Blume–Emery–Griffiths model on the strained honeycomb lattice, with J₁, J₂, J₃, K₁ and D

The infinite strained honeycomb lattice has sites (0,0), (0,2), repeated with periods (1,3) and (−1,3), with metric R² = 4x² + y². Each site has a spin S = 0 or ±1, and H = Σ J SᵢSⱼ + Σ K Sᵢ²Sⱼ² + Σ D Sᵢ², counting each pair once, with couplings labelled by symmetry class.

class | R² | example | pairs per site
1 | 4 | (0,0) to (0,2) | 1/2
2 | 5 | (1,−1) to (0,0) | 1
3 | 13 | (0,0) to (1,3) | 2

Bound the ground-state energy per site, E₀, for (J₁, J₂, J₃, K₁, D) = (4, −2, −1, 2, 1), (4, 2, 1, 1, 1), (−4, 1, −1, 3, 1) and (10, 3, 1, 11, 6).

With spatial averages Q = ⟨S²⟩, C = ⟨SᵢSⱼ⟩ and X = ⟨Sᵢ²Sⱼ²⟩, the energy per site is E = (1/2)J₁C₁ + J₂C₂ + 2J₃C₃ + (1/2)K₁X₁ + DQ. An inequality that holds in every state of a small cluster can be averaged over all the cluster's symmetry images. That makes it a linear constraint on these moments in any configuration, periodic or not. Below, a, b, c, … are the values on a cluster's sites, in order, and brackets give the classes of their pairs. Each step adds a constraint that the last optimum violates, and minimizes E again. The steps were picked from a wider search, with the final certificate known.

For (4, −2, −1, 2, 1), E = Q + 2C₁ − 2C₂ − 2C₃ + X₁. Term by term, E ≥ −6 at the moments (Q, C₁, C₂, C₃, X₁) = (0, −1, 1, 1, 0).
On the pair a (1,−1), b (0,0) [in class 2], the integer N = b−a has ⟨N⟩ = 0 and ⟨N²⟩ = 2Q − 2C₂, so N(N−1) ≥ 0 gives L₁ = Q − C₂ ≥ 0. It was −1 at the last optimum; now linear programming gives E ≥ −5 at (1, −1, 1, 1, 0).
On (0,0), (0,2) [in class 1], ab + a²b² ≥ 0 in all 3² states, so L₂ = C₁ + X₁ ≥ 0. It was −1; now E ≥ −4 at (1, −1, 1, 1, 1).
On the triangle a (1,−1), b (0,0), c (0,2) [bc in class 1; ab in 2; ac in 3], (b+c−2a)(b+c−2a−1) ≥ 0 gives L₃ = 3Q + C₁ − 2C₂ − 2C₃ ≥ 0. It was −2; now E ≥ −2 at (1, −1, 1, 0, 1).
On the sites of L₃, a² + b² − 2ab − ac + bc ≥ 0 in all 3³ states, so L₄ = 2Q + C₁ − 2C₂ − C₃ ≥ 0. It was −1, but (1, −1, 0, 1, 1) still reaches −2.
On the sites of L₃, a² + c² − ab − 2ac + bc ≥ 0 in all 3³ states, so L₅ = 2Q + C₁ − C₂ − 2C₃ ≥ 0. It was −1; now E ≥ −5/3 at (1, 0, 2/3, 2/3, 0).
On the sites of L₂, −a² − b² + a²b² ≥ −1 in all 3² states, so L₆ = 1 − 2Q + X₁ ≥ 0. It was −1; now E ≥ −4/3 at (1, −1, 1/3, 1/3, 1).
On the sites of L₃, b² + c² − ab − ac + bc − b²c² ≥ 0 in all 3³ states, so L₇ = 2Q + C₁ − C₂ − C₃ − X₁ ≥ 0. It was −2/3; now E ≥ −1 at (2/3, −1/3, 1/3, 1/3, 1/3).
The certificate is E + 1 = (1/2)L₂ + (1/2)L₄ + (1/2)L₅ + L₆ + (1/2)L₇, in which no term is negative. From above, a search of periodic cells suggests S = −1 where y ≡ 0, 3, 14, 17 mod 18; S = +1 for 5, 8, 9, 12; otherwise S = 0 (12-site cell). Per cell SᵢSⱼ sums to −2 over 6, 4 over 12 and 8 over 24 pairs, which matches the optimum, so E₀ = −1.
Relative to the ordering energy (a uniformly random configuration’s energy minus this one’s), 10/9 + 1 = 19/9, the gap went 237%, 189%, 142%, 47%, 47%, 32%, 16%, 0, and dropping one constraint reopens it to 24% (L₂), 9.5% (L₄), 9.5% (L₅), 32% (L₆) or 16% (L₇). For general couplings the multipliers are (2J₁ + 2J₂ + 4J₃ + K₁ + D)/6 on L₂, (4J₃ + K₁ + D − J₁ − 4J₂)/6 on L₄, (2J₂ + K₁ + D − J₁ − 8J₃)/6 on L₅, (J₁ − 2J₂ − 4J₃ − K₁ − 4D)/6 on L₆ and (J₁ − K₁ − D)/2 on L₇. Varying J₂ alone, the proof holds for −7/2 ≤ J₂ ≤ −5/4. Below −7/2 the structure is beaten by S = −1 everywhere, with moments (1, 1, 1, 1, 1). Above −5/4 it is beaten by S = −1 where y ≡ 2 mod 3; otherwise S = +1 (2-site cell), with moments (1, −1, −1, 1, 1).

For (4, 2, 1, 1, 1), E = Q + 2C₁ + 2C₂ + 2C₃ + (1/2)X₁. With L₁ to L₇, E ≥ −11/2 at (0, −1, −1, −1, 1).
On the sites of L₁, a² + b² + 2ab ≥ 0 in all 3² states, so L₈ = Q + C₂ ≥ 0. It was −1; now E ≥ −9/2 at (1, −1, −1, −1, 1).
On the sites of L₃, a² + c² + ab + 2ac + bc ≥ 0 in all 3³ states, so L₉ = 2Q + C₁ + C₂ + 2C₃ ≥ 0. It was −2; now E ≥ −5/2 at (1, −1, −1, 0, 1).
On the sites of L₃, a² + b² + 2ab + ac + bc ≥ 0 in all 3³ states, so L₁₀ = 2Q + C₁ + 2C₂ + C₃ ≥ 0. It was −1; now E ≥ −11/6 at (1, −1, −1/3, −1/3, 1).
On the sites of L₃, b² + c² + ab + ac + bc − b²c² ≥ 0 in all 3³ states, so L₁₁ = 2Q + C₁ + C₂ + C₃ − X₁ ≥ 0. It was −2/3; now E ≥ −7/6 at (2/3, −1/3, −1/3, −1/3, 1/3).
The certificate is E + 7/6 = (1/3)L₂ + (7/6)L₆ + (1/3)L₉ + (1/3)L₁₀ + L₁₁. Take S = −1 where y ≡ 0, 5 mod 9; S = +1 for 2, 6; otherwise S = 0 (6-site cell). Per cell SᵢSⱼ sums to −1 over 3, −2 over 6 and −4 over 12 pairs, which matches the optimum, so E₀ = −7/6.
Relative to the ordering energy, 8/9 + 7/6 = 37/18, the gap went 211%, 162%, 65%, 32%, 0, and dropping one constraint reopens it to 16% (L₂), 28% (L₆), 16% (L₉), 6.5% (L₁₀) or 32% (L₁₁). As X₁ = 1/3 + (1/3)L₂ − (1/3)L₆ + (1/3)L₉ + (1/3)L₁₀ − L₁₁, any configuration within ε of E₀ has 1/3 − ε ≤ X₁ ≤ 1/3 + ε.

For (−4, 1, −1, 3, 1), E = Q − 2C₁ + C₂ − 2C₃ + (3/2)X₁. With L₁ to L₁₁, E ≥ −4 at (1/3, 1, −1/3, 1, 0).
On (0,0), (1,3) [in class 3], (b−a)(b−a−1) ≥ 0 gives L₁₂ = Q − C₃ ≥ 0. It was −2/3; now E ≥ −3 at (1/2, 1, −1/2, 1/2, 0).
On the sites of L₂, −ab + a²b² ≥ 0 in all 3² states, so L₁₃ = −C₁ + X₁ ≥ 0. It was −1; now E ≥ −5/2 at (1, 1, −1, 1, 1).
On the sites of L₃, (2a+b−3c)(2a+b−3c−1) ≥ 0 gives L₁₄ = 7Q − 3C₁ + 2C₂ − 6C₃ ≥ 0. It was −4; now E ≥ −7/6 at (1, 1, −1, 1/3, 1).
On the sites of L₃, (a+b−2c)(a+b−2c−1) ≥ 0 gives L₁₅ = 3Q − 2C₁ + C₂ − 2C₃ ≥ 0. It was −2/3; now E ≥ −9/10 at (3/5, 1/5, −3/5, 2/5, 1/5).
On the sites of L₃, a² + c² + ab − 2ac − bc ≥ 0 in all 3³ states, so L₁₆ = 2Q − C₁ + C₂ − 2C₃ ≥ 0. It was −2/5; now E ≥ −1/2 at (1/2, 0, −1/2, 1/4, 0).
The certificate is E + 1/2 = (1/2)L₆ + L₁₃ + L₁₆. Take S = −1 everywhere. Per cell SᵢSⱼ sums to 1 over 1, 2 over 2 and 4 over 4 pairs, and the moments are (1, 1, 1, 1, 1), so E₀ = −1/2.
Relative to the ordering energy, 4/3 + 1/2 = 11/6, the gap went 191%, 136%, 109%, 36%, 22%, 0, and dropping one constraint reopens it to 27% (L₆), 27% (L₁₃) or 22% (L₁₆).

For (10, 3, 1, 11, 6), E = 6Q + 5C₁ + 3C₂ + 2C₃ + (11/2)X₁. With L₁ to L₁₆, E ≥ 0 at (0, 0, 0, 0, 0).
The certificate is E = 4L₂ + 2L₈ + L₉ + 2Q + (3/2)X₁. Take S = 0 everywhere. Per cell SᵢSⱼ sums to 0 over 1, 0 over 2 and 0 over 4 pairs, which matches the optimum, so E₀ = 0.
Relative to the ordering energy, 58/9, dropping one constraint reopens the gap to 31% (L₂). Dropping just L₈ or L₉ costs nothing. For general couplings the multipliers are (J₁ − 2J₃)/2 on L₂, J₂ − J₃ on L₈, J₃ on L₉, D − J₂ − J₃ on Q and (2J₃ + K₁ − J₁)/2 on X₁. Varying J₃ alone, the proof holds for 0 ≤ J₃ ≤ 3. Above 3 the structure is beaten by S = −1 where y ≡ 0 mod 6; S = +1 for 3; otherwise S = 0 (4-site cell), with moments (1/2, 0, 0, −1/2, 0).

The searches whose results were kept took 0.2 s.